A ring of 24 squares around 1/10 of a flux quantum

· · A B C D E
· · F G H I ·
· · J ○ K · ·
· L M N O · ·
P Q R S T · ·
U V W X · · ·

A flux f = 1/10 threads the hole ○, and the lettered unit squares are field-free, with Neumann walls. Bound the lowest eigenvalue λ₁ of the continuum magnetic Laplacian.

Bounds, including those on the difference between two levels, are rounded outwards (lower ones down, upper ones up). Gaps and that difference come from the printed bounds.

For an upper bound, let ψ have constant modulus, and let its phase change only across the strips from the hole to the outside: J and K of length 1; BG of length 2; NSX of length 3. They add like resistors, to Σ1/length = 17/6, so λ₁ ≤ (π/5)²/(24×17/6) ≤ 0.00581.

From below, split ψ into its means on the squares and a remainder, which costs at least π². That gives 1/λ₁ ≤ 1/a + 1/π², where a is the lowest level of the squares' graph Laplacian, with the phase π/5 on MN, RS and WX. Less 0.00248, that matrix has these Gaussian pivots:

square | neighbours | diagonal | pivot
A | B F | 1.99752 | 1.998
B | A C G | 2.99752 | 2.497
C | B D H | 2.99752 | 2.597
D | C E I | 2.99752 | 2.612
E | D | 0.99752 | 0.615
F | A G J | 2.99752 | 2.377
G | B F H | 2.99752 | 1.875
H | C G I K | 3.99752 | 2.695
I | D H | 1.99752 | 0.720
J | F M | 1.99752 | 1.295
K | H O | 1.99752 | 1.220
L | M Q | 1.99752 | 1.998
M | J L N R | 3.99752 | 2.679
N | M O S | 2.99752 | 2.624
O | K N T | 2.99752 | 1.735
P | Q U | 1.99752 | 1.998
Q | L P R V | 3.99752 | 2.883
R | M Q S W | 3.99752 | 3.022
S | N R T X | 3.99752 | 3.017
T | O S | 1.99752 | 0.857
U | P V | 1.99752 | 1.386
V | Q U W | 2.99752 | 1.482
W | R V X | 2.99752 | 1.418
X | S W | 1.99752 | 0.00023

All 24 are positive, so a > 0.00248 and λ₁ ≥ 0.00247. On Crouzeix–Raviart triangles of diameter h:

h | edges | Liu's bound | linear Ritz | gap/Ritz | time
1 | 159 | 0.00274 | 0.00359 | 24% | 30 ms
1/2 | 606 | 0.00295 | 0.00330 | 11% | 70 ms
1/4 | 2364 | 0.00304 | 0.00319 | 4.7% | 0.1 s
1/8 | 9336 | 0.003085 | 0.003140 | 1.8% | 0.6 s

Given Liu's bound on a higher level, Lehmann–Goerisch with quartic elements encloses two.

f | graph bound | given | λ₁ | λ₂ | strips' bound
1/12 | 0.00172 | λ₃ ≥ 0.494 | 0.002166 to 0.002167 | 0.1354 to 0.1355 | π²/2448 ≤ 0.00404
1/10 | 0.00247 | λ₃ ≥ 0.494 | 0.003112 to 0.003113 | 0.1344 to 0.1345 | π²/1700 ≤ 0.00581
1/6 | 0.00681 | λ₃ ≥ 0.493 | 0.008521 to 0.008522 | 0.1288 to 0.1289 | π²/612 ≤ 0.0162
1/4 | 0.0148 | λ₃ ≥ 0.492 | 0.01861 to 0.01862 | 0.1183 to 0.1184 | π²/272 ≤ 0.0363
1/3 | 0.0254 | λ₃ ≥ 0.491 | 0.03157 to 0.03159 | 0.1048 to 0.1049 | π²/153 ≤ 0.0646
5/12 | 0.0369 | λ₃ ≥ 0.49 | 0.04563 to 0.04565 | 0.09046 to 0.09047 | 25π²/2448 ≤ 0.101
1/2 | 0.0441 | λ₃ ≥ 0.49 | 0.05407 to 0.05408 | 0.08188 to 0.08190 | π²/68 ≤ 0.146

At f = 1/2 they avoid crossing by 0.0278 to 0.0279, and the lower quartic state has these probabilities, in percent and uncertified:

   ·    ·  0.2  0.1 <0.1  0.1  0.1
   ·    ·  0.7  0.1  0.1  0.1    ·
   ·    ·  2.7    ○  1.3    ·    ·
   ·  7.1  5.7  5.0  3.8    ·    ·
 9.6  8.5  7.5  6.5  5.5    ·    ·
 9.9  9.3  8.4  7.7    ·    ·    ·